Low levels of the attractive Hellmann potential, bounded by tangent power laws

In the continuum in three dimensions, H = −½∇² + V(r) in atomic units, with V(r) = −(1 + 10e^(−5r))/r. A level (n,ℓ) has n radial nodes and angular momentum ℓ. Bound (0,0), (0,1), (1,0), (0,2), (1,1), (1,2) and (2,1), with errors relative to each level's binding energy.

Bounds are rounded outwards (lower ones down, upper ones up). Errors and gaps come from the printed numbers.

Here V′ = 1/r² + 10(1 + 5r)e^(−5r)/r² is positive, and V″ = −2/r³ − 10(2 + 10r + 25r²)e^(−5r)/r³. If V is a convex function of h(r), each tangent c + a h lies below V and bounds every level from below, by min–max. Concavity gives upper bounds. Any contact radius t is valid. The tables round the best t, and give the tangent's a and c, the level in the potential a h, and the bound that results. Errors are measured from the middle of the node count's intervals, in the last table.

For h = −1/r, rV″ + 2V′ = −250e^(−5r) is negative, so V is concave in h. Then a = 1 + (10 + 50t)e^(−5t) and c = 50e^(−5t). The Coulomb levels give E ≤ c − 0.5a²/N², with N = n + ℓ + 1. This is best where t³V′ = t + 10t(1 + 5t)e^(−5t) equals N².
level | N | t | a | c | level of a h | upper | error
(0,0) | 1 | 0.099 | 10.113 | 30.48 | −51.14 | −20.6 | 15%
(0,1) | 2 | 4 | 1.0000 | 1×10⁻⁷ | −0.12500 | −0.1249 | 2.6%
(1,0) | 2 | 4 | 1.000 | 1×10⁻⁷ | −0.1250 | −0.124 | 68%
(0,2) | 3 | 9 | 1.000000 | 1×10⁻¹⁸ | −0.05555556 | −0.0555555 | 0.0057%
(1,1) | 3 | 9 | 1.000 | 1×10⁻¹⁸ | −0.05556 | −0.0555 | 2.1%
(1,2) | 4 | 16 | 1.000000 | 9×10⁻³⁴ | −0.03125000 | −0.0312499 | 0.0062%
(2,1) | 4 | 16 | 1.0000 | 9×10⁻³⁴ | −0.031250 | −0.03124 | 1.6%

From below, V ≥ −11/r gives E ≥ −60.5/N²: −60.5 for (0,0), −15.2 for (0,1), −15.2 for (1,0), −6.73 for (0,2), −6.73 for (1,1), −3.79 for (1,2) and −3.79 for (2,1).

A validated node count gives the true levels. They are shown with the gap between the best bounds above, the uncertified mean radius, and the local power 1 + rV″/V′ there:
level | E between | envelope gap | ⟨r⟩ | power
(0,0) | −24.12 and −24.11 | 165% | 0.156 | −1.30
(0,1) | −0.12819 and −0.12818 | 11800% | 4.82 | −1.00
(1,0) | −0.3852 and −0.3851 | 3910% | 1.97 | −1.05
(0,2) | −0.05555865 and −0.05555863 | 12000% | 10.5 | −1.00
(1,1) | −0.05667 and −0.05666 | 11800% | 12.2 | −1.00
(1,2) | −0.03125184 and −0.03125183 | 12000% | 21.0 | −1.00
(2,1) | −0.031740 and −0.031739 | 11800% | 22.6 | −1.00

Of the six steps between these levels in order of energy, the envelopes prove (0,0) < (1,0). Concavity in −1/r itself (Baumgartner–Grosse–Martin) puts (1,0) below (0,1), (1,1) below (0,2) and (2,1) below (1,2), in fact by 0.26, 0.0011 and 0.00049.